The C2–C3 π bond order in chloroprene from density matrices under an energy cap

Chloroprene, C₄H₅Cl, is the planar all-trans zigzag CH₂–C(Cl)–CH–CH₂, numbered 1 to 4 in that order, with Cl5 on C2. Its chain bonds lie in the yz plane at ±30° to +y, with the even atoms towards +z, and all its angles are 120°. It has C1–C2 = 1.35, C2–C3 = 1.47, C3–C4 = 1.35, C2–Cl5 = 1.75 and C–H = 1.09 Å. Ĥ is the Coulomb Hamiltonian of 6 π electrons (40 more are frozen) in 5 orbitals: π₁² π₂² π₃² of Hartree–Fock (RHF) in cc-pVDZ, and the 2 virtual π combinations closest to the STO-3G space. Its rounded integrals define a finite-basis problem, not the continuum one. Energies are in mEh, with totals counted from E(RHF) = −613.849 Eh. The Fock levels are π₁ −523 (53% on Cl5), π₂ −417 (40% on Cl5), π₃ −328 (35% on C1), π₄ 201 (34% on C1) and π₅ 358 (34% on C3). Percentages are uncertified weights of orbitals on atoms and, below, of vectors in excitations i → a of the RHF determinant (only the largest are listed).

ψ is the lowest of 50 ¹A′ states (in Cs), and A is the C2–C3 π bond order, ½(u†v + v†u) summed over spin, for their atomic p_x orbitals u and v. Operators are projected on these states. Atomic orbitals are the valence STO-3G functions, projected on the active orbitals and Löwdin-orthogonalized. Enclose ⟨A⟩ in ψ by semidefinite programs over the 190 elements of the one- and two-electron density matrices, given the electron number N, the spin S and an upper bound U on the energy. Bounds are rounded outwards. Widths are taken from the printed bounds; other table entries, intermediate steps and diagnostics use unrounded values.

The one-electron matrix of A has the rounded eigenvalues −0.5, 0 (×3), 0.5. Filling the unrounded ones from either end with 3 pairs gives A₋ = −1 ≤ A ≤ A₊ = 1. Shell by shell, RHF gives 2×0.1504 (π₁) + 2×0.1545 (π₂) − 2×0.1514 (π₃) ≈ 0.307. Every state has ⟨O†O⟩ ≥ 0 for O ~ aa (D), a†a† (Q) and a†a (G), and ⟨O†O + OO†⟩ ≥ 0 for aaa (T1) and a†aa (T2). For O ~ a†a that keep its spin and spatial symmetry, the eigenstate ψ also obeys 10 Brillouin equations ⟨[Ĥ, O]⟩ = 0 (B) and, being the lowest, stability, ⟨[O†, [Ĥ, O]]⟩ ≥ 0 (St). So ⟨A⟩ lies between the extremes of A over all density matrices that pass these tests and have ⟨Ĥ⟩ ≤ U; no gap is needed. With U = −52.00, from full CI, verified dual solutions give these intervals, whose widths are in units of 0.0122, the distance from RHF's 0.3069 to the uncertified true 0.2947:
conditions | largest block | seconds | energy ≥ | ⟨A⟩ | width
D and occupations ≤ 2 | 15 | 0.16 | −913 | [−1.00, A₊] | 160
DQ | 15 | 0.19 | −70 | [0.09, 0.54] | 37
DQG | 25 | 0.34 | −53.3 | [0.24, 0.36] | 9.8
DQG + B | 25 | 0.39 | −53.3 | [0.277, 0.327] | 4.1
DQG + T1 + T2 | 125 | 5.0 | −52.009 | [0.2903, 0.2992] | 0.73
DQG + T1 + T2 + B | 125 | 5.1 | −52.009 | [0.2925, 0.2970] | 0.37

B removes 58% of the DQG width. It cannot raise the energy bound, since the relaxed set is closed under orbital rotations. T1 and T2 take the distance from that bound to U from 1.3 to 0.009, for which a square-root law predicts a width of 0.12×√(0.009/1.3) ≈ 0.010; it is 0.0089. Keeping occupations between 0 and 2, DQG + B gives [0.275, 0.337] without D, [0.274, 0.337] without Q and [0.18, 0.46] without G.

On states of this N and S, with the squares O†O sorted by O's spin, the DQG certificates read, with rounded multipliers, A − 0.24 ⪰ 0.0216(U − Ĥ) + squares, whose mean in ψ includes 33% from singlet G, 30% from triplet G and 19% from singlet D; and 0.36 − A ⪰ 0.0219(U − Ĥ) + squares, whose mean in ψ includes 32% from singlet G, 23% from singlet D and 18% from singlet Q. DQG's extreme one-electron density matrices (uncertified) differ most in:
element | of A | at the minimum | in ψ | at the maximum
π₃–π₅ | 0.221 | −0.047 | −0.008 | 0.047
π₂–π₄ | 0.171 | −0.038 | −0.006 | 0.042
π₁–π₄ | 0.163 | −0.035 | −0.009 | 0.027
π₁–π₅ | 0.073 | −0.009 | 0.0004 | 0.012
The minimum has |⟨[Ĥ, O]⟩| = 38 for the rotation of π₃ into π₅, and a violated doublet T2 condition, led by a†(π₃) a(π₂) a(π₄). The maximum has |⟨[Ĥ, O]⟩| = 37 for the rotation of π₃ into π₅, and a violated doublet T2 condition, led by a†(π₃) a(π₂) a(π₄).

Looser caps give these intervals, beside the extremes over genuine states under the same cap:
cap U | all ¹A′ states (uncertified) | DQG | DQG + B | DQG + B + St
none | – | [A₋, A₊] | [−0.98, 0.99] | [−0.08, 0.88]
0 (RHF) | [−0.04, 0.64] | [−0.05, 0.65] | [0.13, 0.52] | [0.14, 0.52]
−50.3 (CISD) | [0.23, 0.36] | [0.22, 0.39] | [0.262, 0.342] | [0.262, 0.342]
−52.00 (full CI) | [0.2904, 0.2991] | [0.24, 0.36] | [0.277, 0.327] | [0.277, 0.327]

Under the RHF and CISD caps, DQG + B gives a narrower interval than perfect knowledge of which density matrices belong to states would. With no cap, B and St leave 48% of DQG's interval, and B alone 98%. The RHF value, 0.30685, is first excluded by DQG + T1 + T2, and DQG + T1 + T2 + B proves that correlation in this space lowers ⟨A⟩ by 0.0098 to 0.0144.